Weighted cluster bounds for the extended Hubbard model on a chain with pentagons and five sites per cell at n = 1

Spin-½ electrons move on an infinite one-dimensional lattice with sites A, B, C, D and E in each cell. Each cell's bonds, with the far end's cell offset in brackets, are of four types:
  α: A–B
  β: B–D, B–E
  γ: C–E, C–D(1)
  δ: D–D(1), E–E(1)
Coordination numbers are 1 for A, 3 for B, 2 for C, and 4 for D and E.

  H = Σ_bonds [−t T_ij + V q_i q_j] + Σ_sites (U/2) q_i²,

with T_ij = Σ_σ (c†_iσ c_jσ + h.c.) and q_i = n_i − 1. Here t = 1, V = 3 and U = 10. There is n = 1 electron per site, and e is the ground-state energy per site. How well do clusters of 2 to 8 sites bound e from below?

Bounds are rounded outwards (lower ones down, upper ones up), and levels are rounded down unless marked “about”. Unless stated otherwise, gaps and percentages come from the printed numbers.

Single bonds. Sharing each site's terms equally among its bonds writes H as a sum of two-site operators h.
  α, 1 per cell (1 = A, 2 = B): h = −T_12 + 3 q_1 q_2 + 5 q_1² + (5/3) q_2². With N = 0 to 4 electrons the lowest levels are 29/3, 10/3 − (1/3)√34 ≥ 1.3896, 11/6 − (1/6)√265 ≥ −0.8799, 10/3 − (1/3)√34 ≥ 1.3896 and 29/3.
  β, 2 per cell (1 = B, 2 = D): h = −T_12 + 3 q_1 q_2 + (5/3) q_1² + 1.25 q_2². The levels are 71/12, 35/24 − (1/24)√601 ≥ 0.4368, −1/24 − (1/24)√2305 ≥ −2.0422, 35/24 − (1/24)√601 ≥ 0.4368 and 71/12.
  γ, 2 per cell (1 = C, 2 = E): h = −T_12 + 3 q_1 q_2 + 2.5 q_1² + 1.25 q_2². The levels are 6.75, 1.875 − 0.125√89 ≥ 0.6957, 0.375 − 0.125√265 ≥ −1.6599, 1.875 − 0.125√89 ≥ 0.6957 and 6.75.
  δ, 2 per cell (1 = D, 2 = D): h = −T_12 + 3 q_1 q_2 + 1.25(q_1² + q_2²). The levels are 5.5, 0.25, −0.25 − 0.25√65 ≥ −2.2656, 0.25 and 5.5.
The minima add, so e ≥ [−0.8799 + 2 × (−2.0422) + 2 × (−1.6599) + 2 × (−2.2656)]/5 ≥ −2.5631.

Upper bounds come from trial states. Uncorrelated sites, filled at random so as to minimize just the on-site terms, have energy 0. A Hartree–Fock state in a doubled cell (local spins up to 0.48, hardly any net spin) gives e ≤ −0.3481. Matrix-product states of bond dimension 16, 40 and 100 give e ≤ −0.4044, −0.4275 and −0.4371. A gap is the distance from a lower bound to −0.4371, relative to the energy 0.4371 gained over the uncorrelated sites.

Anderson's clusters. Averaging a ground state over the lattice's symmetries keeps its energy and gives equivalent terms equal means. The equivalent sites are D ~ E. So if a cluster operator h has the same total coefficient, for each type of term, as one cell of H − μ Σ q_i, then 5e = ⟨h⟩, which is at least the lowest level λ of h over all sectors of particle number and Sᶻ. Each bound has its own best μ, and a cluster's means refer to a mixture of the lowest states of h with the right density. Several clusters (I, II, …) may share h, and then their λ add. In equal sharing, each of them counts once for every symmetric copy that it has per cell. The table gives the lower bound on e when each total is shared equally, and when the shares are optimized. Sites are named by position, so B1 is site B of cell 1.
row | sites | shape | bonds | largest sector | equal weights | optimized | gap | seconds
(a) | A0 B0 D0; C0 D0 D1 | path; path | 1α 1β; 1γ 1δ | 9 | −1.5356 | −1.4813 | 239% | <0.1
(b) | A0 B0 C0 E0; B0 D0 E0 D1 | path; path | 1α 1β 1γ; 2β 1δ | 36 | −1.8649 | −1.5241 | 249% | 0.1
(c) | A0 B0 C0 E0; C0 D0 E0 D1 | path; path | 1α 1β 1γ; 2γ 1δ | 36 | −1.7397 | −1.4221 | 225% | 0.1
(d) | A0 B0 C0 D0 D1 | path | 1α 1β 1γ 1δ | 100 | −1.1829 | −1.1829 | 171% | <0.1
(e) | C0 A1 B1 D1 D2 | tree | 1α 1β 1γ 1δ | 100 | −0.9649 | −0.8489 | 94% | <0.1
(f) | A0 B0 C0 D0 E0 D1 | 5-ring, one dangling site | 1α 2β 2γ 1δ | 400 | −1.0888 | −0.8199 | 88% | 0.3
(g) | C0 E0 A1 B1 C1 D1 E1 | 5-ring, two dangling sites | 1α 2β 3γ 1δ | 1225 | −1.0452 | −0.7658 | 75% | 1
(h) | C0 D0 A1 B1 D1 E1 D2 | tree | 1α 2β 1γ 2δ | 1225 | −0.9891 | −0.6001 | 37% | 0.6
(i) | C0 E0 A1 B1 C1 D1 E1 D2 | two 5-rings, one dangling site | 1α 2β 4γ 2δ | 4900 | −0.7624 | −0.7528 | 72% | 6
With equal weights (b), (c), (f), (g) and (h) each lose to some smaller cluster. Optimized, (h) with 7 sites beats every equal-weight row. At equal size, optimized (h) beats (g) despite having fewer bonds.

Number the sites as listed, from 1. Row (a) has bonds α 12, β 23 in I and γ 13, δ 23 in II. Its optimized weights, at μ = 0, round to
  h on I = −T_12 − 2 T_23 + 5 q_1² + 5 q_2² + 2.48 q_3² + 3 q_1 q_2 + 6 q_2 q_3.
  h on II = −2 T_13 − 2 T_23 + 5 q_1² − 0.65 q_2² + 8.17 q_3² + 6 q_1 q_3 + 6 q_2 q_3.
With 0, 1, 2, … electrons the lowest levels are about 21.48, 6.70, −0.14, −3.450, −0.14, 6.70, 21.48 on I; 24.52, 3.68, −3.957, −3.956, −3.957, 3.68, 24.52 on II. The proved minima give e ≥ [−3.4505 − 3.9572]/5 ≥ −1.4816. A separate certificate, not shown, has less rounded coefficients, and its own minima over all particle numbers give −1.4813.

Row (e) has bonds α 23, β 34, γ 14, δ 45. Its optimized weights, at μ = 0, round to
  h = −T_23 − 2 T_34 − 2 T_14 − 2 T_45 + 5 q_2² + 5 q_3² + 5 q_1² + 10.4 q_4² − 0.4 q_5² + 3 q_2 q_3 + 6 q_3 q_4 + 6 q_1 q_4 + 6 q_4 q_5.
The levels are about 46.00, 16.94, 5.30, −1.97, −4.241, −4.244, −4.241, −1.97, 5.30, 16.94, 46.00. The proved minimum gives e ≥ −4.2442/5 ≥ −0.8489.

Row (f) has bonds α 12, β 24 25, γ 35 36, δ 46. Its optimized weights, at μ = 0.21, round to
  h = −T_12 − 1.38 T_24 − 0.62 T_25 − 0.36 T_35 − 1.64 T_36 − 2 T_46 + 5 q_1² + 5 q_2² + 5 q_3² + 4.46 q_4² − 0.04 q_5² + 5.58 q_6² + 3 q_1 q_2 + 3.97 q_2 q_4 + 2.03 q_2 q_5 + 2.49 q_3 q_5 + 3.51 q_3 q_6 + 6 q_4 q_6 − 0.21 q_1 − 0.21 q_2 − 0.21 q_3 − 0.21 q_4 + 0.04 q_5 − 0.25 q_6.
The levels are about 47.05, 29.53, 15.57, 6.16, −0.21, −4.097, −4.101, −4.091, −0.61, 5.38, 14.38, 27.89, 44.95. The proved minimum gives e ≥ −4.1007/5 ≥ −0.8202. A separate certificate with less rounded coefficients gives −0.8199.

Row (h) has bonds α 34, β 45 46, γ 15, δ 25 57. In its certificate, at μ = 0, h is the sum over rows of the coefficient times the average of the operators.
operators | equal share | mean at equal shares (uncertified) | optimized coefficient, rounded
T_ij on β bonds, total −2:
  T_45 | 1/2 | 0.30 | −1.51
  T_46 | 1/2 | 1.19 | −0.49
q_i² on D and E, total 10:
  q_2², q_7² | 1/2 | 0.05 | 0.67
  q_5² | 1/4 | 0.44 | 9.38
  q_6² | 1/4 | 0.13 | −0.05
q_i q_j on β bonds, total 6:
  q_4 q_5 | 1/2 | −0.05 | 5.06
  q_4 q_6 | 1/2 | −0.12 | 0.94
The terms that leave no choice add −T_34 − 2 T_15 − 2(T_25 + T_57)/2 + 5 q_3² + 5 q_4² + 5 q_1² + 3 q_3 q_4 + 6 q_1 q_5 + 6(q_2 q_5 + q_5 q_7)/2.
The levels are about 46.00, 19.05, 7.67, 0.41, −2.86, −2.90, −3.002, −3.000, −3.002, −2.90, −2.86, 0.41, 7.67, 19.05, 46.00. The proved minimum gives e ≥ −3.0017/5 ≥ −0.6004. A separate certificate with less rounded coefficients gives −0.6001. Equal weights let ⟨T_46⟩ exceed ⟨T_45⟩ by 0.89, and the optimum brings both to about 0.53.

Reweighting (h) gains 0.3890, or 70% of its gap at equal weights. By the unrounded bounds of separate runs, reweighting only q_i² gives 70% of that gain, only T_ij gives 11%, only q_i q_j gives 4% and only q_i gives under 1%. Reweighting all but q_i² gives 12%, all but T_ij gives 93%, all but q_i q_j gives 99% and all but q_i gives over 99%.

The gap 0.1630 of (h) splits among the terms of H by the difference of their uncertified means:
term | coefficient per site | mean in the bound | in the best trial state | part of the gap
T_ij on α bonds | −0.2 | 0.8730 | 0.9253 | −0.010
T_ij on β bonds | −0.4 | 0.5345 | 0.3769 | 0.063
T_ij on γ bonds | −0.4 | 1.1886 | 0.6781 | 0.204
T_ij on δ bonds | −0.4 | 0.5292 | 0.5119 | 0.007
q_i² on A | 1 | 0.0671 | 0.0643 | −0.003
q_i² on B | 1 | 0.1418 | 0.1087 | −0.033
q_i² on C | 1 | 0.1584 | 0.0940 | −0.064
q_i² on D and E | 2 | 0.2336 | 0.1351 | −0.197
q_i q_j on α bonds | 0.6 | −0.0616 | −0.0611 | 0.0003
q_i q_j on β bonds | 1.2 | −0.0541 | −0.0254 | 0.034
q_i q_j on γ bonds | 1.2 | −0.1346 | −0.0458 | 0.107
q_i q_j on δ bonds | 1.2 | −0.0798 | −0.0338 | 0.055

Result: −0.6001 ≤ e ≤ −0.4371, a gap of 37%. The lower bound comes from the separate certificate for row (h). The best mean-field energy found, −0.3481, is too high by 0.0890 to 0.2520.